Temple and Schur bounds for V₂Cr₂ as a square with coupled diagonals

Sites 1, 4 are V⁴⁺ (s = 1/2); sites 2, 3 are Cr³⁺ (s = 3/2). H = Σ J Sᵢ·Sⱼ over 6 bonds (model values, cm⁻¹):
J = 110 on 1–4
J = 30 on 2–4
J = 20 on 1–2, 1–3, 3–4
J = 8 on 2–3
Bound E(S), the lowest energy of total spin S, and find the ground state's spin.

Bounds are rounded outwards (lower ones down, upper ones up), and the terms of Schur's sum are rounded up. Errors and differences come from the printed numbers.

With S(…) summing spins, H is H₀ = 110 S₁·S₄ + 8 S₂·S₃ + 20 S(1,4)·S(2,3) plus V = 10 S₂·S₄. If S(1,4) and S(2,3) have spins a and b, H₀ has Kambe's levels ε = 45 a(a+1) − 6 b(b+1) + 10 S(S+1) − 112.5. Also 10 S₂·S₄ ≥ −10×(1/2)×(3/2 + 1) = −12.5.

By Weyl, a sector's nth level is at least its nth ε − 12.5; ρ is this bound for n = 2. Its first Kambe state has ⟨H⟩ = η ≥ E, where each bond of V adds J × projection factors × the dot product of the groups it joins. V's squared elements w to other states follow from 6j symbols, and only nonzero ones are listed. Temple gives E ≥ η − Σw/(ρ − η) if η < ρ. The Schur complement gives E ≥ L if L < ρ and Σ w/(ε − 12.5 − L) ≤ η − L.

S = 1, 4 multiplets: (a, b) = (0, 1) at ε = −104.5, (1, 2) at −38.5, (1, 1) at −14.5, (1, 0) at −2.5.
  η = −104.5 + 0 = −104.5, and ρ = −51.
  To (1, 2) at −38.5: w = 10²×1/2 = 50
  To (1, 1) at −14.5: w = 10²×1/8 = 12.5
  To (1, 0) at −2.5: w = 10²×5/16 = 31.25
  Temple: E ≥ −104.5 − 93.75/53.5 ≥ −106.26.
  Schur: L = −105.92 works, as 50/54.92 + 12.5/78.92 + 31.25/90.92 ≤ 0.9105 + 0.1584 + 0.3438 = 1.4127 ≤ 1.42.

S = 0, 2 multiplets: (a, b) = (0, 0) at ε = −112.5, (1, 1) at −34.5.
  η = −112.5 + 0 = −112.5, and ρ = −47.
  To (1, 1) at −34.5: w = 10²×15/16 = 93.75
  Temple: E ≥ −112.5 − 93.75/65.5 ≥ −113.94.
  Schur: L = −113.91 works, as 93.75/66.91 ≤ 1.402 ≤ 1.41.

Diagonalization certifies −105.769 ≤ E(1) ≤ −105.768. Errors from that upper end, relative to η − E ≈ −104.5 + 105.768 = 1.268, with Schur and Ritz keeping the lowest Kambe states exactly:
  Weyl: ≥ −117 (886%)
  Temple: ≥ −106.26 (39%)
  1 state: ≥ −105.92 (12%), ≤ −104.5 (100%)
  2 states: ≥ −105.792 (1.9%), ≤ −105.34 (34%)
  3 states: ≥ −105.815 (3.7%), ≤ −105.43 (27%)
Schur's bound holds at every size, but need not rise with it.
Second-order perturbation theory, −104.5 − 50/66 − 12.5/90 − 31.25/102 ≈ −105.703, is too high by 5.1% of η − E.

For other spins Weyl gives E(2) ≥ −101 from (0, 2), E(3) ≥ −77 from (0, 3), E(4) ≥ 93 from (1, 3). So S = 0 is lowest, by between −105.769 + 112.5 = 6.731 and −105.768 + 113.91 = 8.142 cm⁻¹.